Frustrating spins 2 on a tetrahedron with a dangling site

All 5 sites have spin s = 2. H = Σ J Sᵢ·Sⱼ over 7 bonds:
J = 2 on 4–5
J = 1 on 1–3, 2–3, 3–4
J = x on 1–2, 1–4, 2–4
As x rises from 0, bound the first point x* at which the ground state's total spin changes.

Bounds are rounded outwards (lower ones down, upper ones up), and the intercepts and slopes of the states' lines are rounded up. Percentages come from the printed bounds.

Write H = A + xB. For x ≤ 0, Lieb–Mattis applies to the sublattices {1,2,4} and {3,5}, of spins 3×2 = 6 and 2×2 = 4, so S = 2. Let E be the lowest energy with S = 2, and F that of the other 10 sectors. Certified diagonalization (<0.1 s) gives, at x = 0:
S | multiplets | energy ≥ | slope ⟨B⟩ ≤
0 | 16 | −20.694 | 0.594
1 | 45 | −22.626 | 5.107
2 | 65 | −24.576 | 10.656
3 | 70 | −23.074 | 9.621
4 | 64 | −20.520 | 9.167
5 | 51 | −16.798 | 9.002
The 5 sectors left out have energy ≥ −11.911.

Split B into solvable pieces, with S(…) summing spins:
  0.5 S(1,2,4)² ≥ 0
Subtract the squares' s(s+1) terms, 1.5×6 = 9. So B ≥ −9. By Weyl, F ≥ −23.074 − 9x while E's state at x = 0 gives E ≤ −24.575 + 10.656x, so x* ≥ 1.501/19.656 ≥ 0.0763.

E and F are concave, so they lie above their chords and below their states' lines ⟨A⟩ + x⟨B⟩. The spin holds while one of E's lines is under F's chords, and has changed once one of F's lines is under E's chords. A coarse scan first finds the spin changed at x = 0.5, so start there.
x = 0.5: E ≥ −20.513 with line −21.879 + 2.734x, and F ≥ −20.574 (S = 1) with line −21.597 + 2.049x.
  −24.575 + 10.656x minus F's chord is −1.501 at 0 and 1.327 at 0.5, so x* ≥ 0.5×1.501/2.828 ≥ 0.26.
  −21.597 + 2.049x minus E's chord is 2.979 at 0 and −0.0595 at 0.5, so x* ≤ 0.5×2.979/3.0385 ≤ 0.50.
x = 0.4: E ≥ −20.943 with line −23.275 + 5.833x, and F ≥ −20.845 (S = 1) with line −22.161 + 3.292x.
  [0, 0.4] is safe: at worst, at 0.4, −20.941 < −20.845.
  −23.275 + 5.833x minus F's chord is −0.0968 at 0.4 and 0.2155 at 0.5, so x* ≥ 0.4 + 0.1×0.0968/0.3123 ≥ 0.430.
  −21.597 + 2.049x minus E's chord is 0.1656 at 0.4 and −0.0595 at 0.5, so x* ≤ 0.4 + 0.1×0.1656/0.2251 ≤ 0.474.
x = 0.45: E ≥ −20.689 with line −22.622 + 4.299x, and F ≥ −20.694 (S = 1) with line −21.924 + 2.735x.
  −22.622 + 4.299x minus F's chord is −0.0574 at 0.4 and 0.00655 at 0.45, so x* ≥ 0.4 + 0.05×0.0574/0.06395 ≥ 0.4448.
  −21.924 + 2.735x minus E's chord is 0.113 at 0.4 and −0.00425 at 0.45, so x* ≤ 0.4 + 0.05×0.113/0.11725 ≤ 0.4482.
x = 0.447: E ≥ −20.7015 with line −22.6653 + 4.3936x, and F ≥ −20.7019 (S = 1) with line −21.9406 + 2.7714x.
  −22.6653 + 4.3936x minus F's chord is −0.06286 at 0.4 and 0.0005392 at 0.447, so x* ≥ 0.4 + 0.047×0.06286/0.0633992 ≥ 0.4466.
  −21.9406 + 2.7714x minus E's chord is 0.11096 at 0.4 and −0.0002842 at 0.447, so x* ≤ 0.4 + 0.047×0.11096/0.1112442 ≤ 0.4469.

So 0.4466 ≤ x* ≤ 0.4469. The width is 0.067% of the lower end, and Weyl's bound reached 17% of that end. To first order in x, S = 1 would cross at (−22.626 + 24.576)/(10.656 − 5.107) ≈ 0.351. Classical spins start to cant near 0.333. Further diagonalization finds a ground state with S = 1 at x = 0.448, 0.5, 1 and 1.5; S = 2 at x = 2; S = 3 at x = 3; S = 2 at x = 5; S = 0 at x = 10.